When does the tail 1/r⁴ − 1/r⁵ outside a hard core first bind in the d wave? Pointwise and averaged bounds

Take H = −∇² − g v(r) (ħ = 1, mass ½) in the continuum in three dimensions, with v(r) = 1/r⁴ − 1/r⁵ outside a hard core at r = 1, where the wavefunction vanishes. Bound states with ℓ = 2 appear at g = g₁, g₂, …. Write the radial function at zero energy as f/r³, and bound g₁ by iterating from f₀ = 1 − 1/r. Compare the start 1 − 1/r², and the case of ℓ = 3.

Bounds are rounded outwards (lower ones down, upper ones up), and Temple's parameter ρ is rounded down. Errors and gaps come from the printed numbers.

Let h = Gf be the bounded solution of −h″ + 4h′/r = v f with h(1) = 0. G has a positive kernel and eigenvalues 1/gⱼ, so g₁ lies between the extremes of f/Gf for any positive f (Collatz–Wielandt). Put fₙ₊₁ = Gfₙ.

v f₀ = 1/r⁴ − 2/r⁵ + 1/r⁶
f₁ = 1/63 − 1/(14r²) + 1/(12r³) − 1/(36r⁴)
f₀/f₁ has an interior minimum just above 58.4 at r ≈ 6.1, and has its maximum, from the slopes, 1/(1/252) = 252 at r = 1.
v f₁ = 1/(63r⁴) − 1/(63r⁵) − 1/(14r⁶) + 13/(84r⁷) − 1/(9r⁸) + 1/(36r⁹)
f₂ = 1343/5821200 − 1/(882r²) + 1/(1512r³) + 1/(504r⁴) − 13/(4200r⁵) + 1/(594r⁶) − 1/(3024r⁷)
f₁/f₂ has its minimum (1/63)/(1343/5821200) = 92400/1343 ≈ 68.801 at r = ∞, and has its maximum, from the slopes, (1/252)/(43/1164240) = 4620/43 ≈ 107.44 at r = 1. Then f₃ and f₄ are found in the same way, but not written out.

G is symmetric, so aᵢ₊ⱼ = ∫₁^∞ v fᵢ fⱼ dr/r⁴ depends only on i + j, and each aₖ/aₖ₊₁ is a Rayleigh quotient above g₁.
a₀ = 1/7 − 3/8 + 1/3 − 1/10 = 1/840 ≈ 0.001190476
a₁ = 1/441 − 1/252 − 1/162 + 19/840 − 67/2772 + 5/432 − 1/468 = 571/45405360 ≈ 0.00001257561, a₀/a₁ = 54054/571 ≈ 94.66550
a₂ = 2161/15256200960 ≈ 1.416473×10⁻⁷, a₁/a₂ = 191856/2161 ≈ 88.78112
a₃ ≈ 1.6316974×10⁻⁹, a₂/a₃ ≈ 86.80980
a₄ ≈ 1.8961527×10⁻¹¹, a₃/a₄ ≈ 86.05306

Temple's inequality needs a number ρ ≤ g₂. Here Tr G = ∫₁^∞ r v (1 − 1/r⁵) dr/5 = 5/168 ≈ 0.029762, so g₁ ≤ a₁/a₂ ≤ 88.79 gives g₂ ≥ 1/(5/168 − 1/88.79) ≥ 54, which is no use, being below g₁. Likewise Tr G² = 1387/7761600 ≈ 0.00017870 gives g₂ ≥ 138. With ρ = 138, g₁ ≥ (ρaₖ₊₁ − aₖ)/(ρaₖ₊₂ − aₖ₊₁) if the numerator is positive, and k = 0 gives about 0.000544958/(6.97172×10⁻⁶). The row for fₙ gives the extremes of fₙ₋₁/fₙ, and then Temple's lower and Rayleigh's upper bound from the unrounded moments up to a₂ₙ, each pair with its relative gap.

iterate | least ratio | greatest | gap/g₁ | Temple | Rayleigh | gap/g₁
f₁ | 58.4 | 252 | 226% | 78.1 | 88.8 | 13%
f₂ | 68.8 | 107.5 | 45% | 84.79 | 86.06 | 1.5%
f₃ | 76.4 | 92.4 | 19% | 85.39 | 85.614 | 0.26%
f₄ | 80.9 | 88.1 | 8.4% | 85.493 | 85.533 | 0.047%

A validated node count gives 85.5140 < g₁ < 85.5141, and g₂ ≈ 195.1. Measured from the middle of that interval, the last step divided the least ratio's error by 2.0 and Rayleigh's by 5.3. Knowing g₂ ≥ 195 would raise Temple's bound at f₂ to 85.455, and cut its error from 0.85% to 0.069%.

Starting instead from f₀ = 1 − 1/r²:
v f₀ = 1/r⁴ − 1/r⁵ − 1/r⁶ + 1/r⁷
f₁ = 277/12600 − 1/(14r²) + 1/(24r³) + 1/(36r⁴) − 1/(50r⁵)
f₀/f₁ has its minimum 1/(277/12600) = 12600/277 ≈ 45.487 at r = ∞, and has its maximum, from the slopes, 2/(17/2520) = 5040/17 ≈ 296.47 at r = 1. Indeed f₀ − (12600/277)f₁ = 7z²(1 − z)(89 + 14z − 36z²)/277 ≥ 0, with z = 1/r.
v f₁ = 277/(12600r⁴) − 277/(12600r⁵) − 1/(14r⁶) + 19/(168r⁷) − 1/(72r⁸) − 43/(900r⁹) + 1/(50r¹⁰)
f₂ = 104479/302702400 − 277/(176400r²) + 277/(302400r³) + 1/(504r⁴) − 19/(8400r⁵) + 1/(4752r⁶) + 43/(75600r⁷) − 1/(5200r⁸)
f₁/f₂ has its minimum (277/12600)/(104479/302702400) = 6654648/104479 ≈ 63.694 at r = ∞, and has its maximum, from the slopes, (17/2520)/(3629/60540480) = 408408/3629 ≈ 112.54 at r = 1.
a₀ = 1/7 − 1/8 − 2/9 + 1/5 + 1/11 − 1/12 = 89/27720 ≈ 0.003210678
a₁ = 146749/4540536000 ≈ 0.00003231975, a₀/a₁ = 14578200/146749 ≈ 99.34105
a₂ ≈ 3.573983×10⁻⁷, a₁/a₂ = 24653832/272627 ≈ 90.43063
So a₁/a₂ gives g₁ ≤ 90.5, an error of 5.8% instead of 3.8%, and f₁/f₂ lies between 63.6 and 112.6, a gap of 57% instead of 45%.

For ℓ = 3, the radial function is f/r⁴, −h″ + 6h′/r = v f with h(1) = 0, and aᵢ₊ⱼ = ∫₁^∞ v fᵢ fⱼ dr/r⁶. From f₀ = 1 − 1/r:
v f₀ = 1/r⁴ − 2/r⁵ + 1/r⁶
f₁ = 23/1980 − 1/(18r²) + 1/(15r³) − 1/(44r⁴)
f₀/f₁ has an interior minimum just above 80 at r ≈ 6.7, and has its maximum, from the slopes, 1/(1/495) = 495 at r = 1.
v f₁ = 23/(1980r⁴) − 23/(1980r⁵) − 1/(18r⁶) + 11/(90r⁷) − 59/(660r⁸) + 1/(44r⁹)
f₂ = 6719/56756700 − 23/(35640r²) + 23/(59400r³) + 1/(792r⁴) − 11/(5400r⁵) + 59/(51480r⁶) − 1/(4312r⁷)
f₁/f₂ has its minimum (23/1980)/(6719/56756700) = 659295/6719 ≈ 98.124 at r = ∞, and has its maximum, from the slopes, (1/495)/(173/16216200) = 32760/173 ≈ 189.36 at r = 1.
a₀ = 1/9 − 3/10 + 3/11 − 1/12 = 1/1980 ≈ 0.0005050505
a₁ = 23/17820 − 23/9900 − 29/7260 + 2/135 − 419/25740 + 37/4620 − 1/660 = 139/44594550 ≈ 3.116973×10⁻⁶, a₀/a₁ = 45045/278 ≈ 162.0324
a₂ ≈ 2.113908×10⁻⁸, a₁/a₂ = 3402720/23077 ≈ 147.4507
a₃ ≈ 1.488258×10⁻¹⁰, a₂/a₃ ≈ 142.0391
a₄ ≈ 1.065271×10⁻¹², a₃/a₄ ≈ 139.7070
Tr G³ = 18437/40864824000 ≈ 4.5117×10⁻⁷ and g₁ ≤ a₁/a₂ ≤ 147.5 allow ρ = 192. Temple's quotient at f₂ is about (7.43548×10⁻⁹)/(5.57062×10⁻¹¹), so the moments give 133.4 ≤ g₁ ≤ 139.8, while f₁/f₂ lies between 98 and 190. These gaps are 4.7% and 67% of the node count's g₁ ≈ 137.6.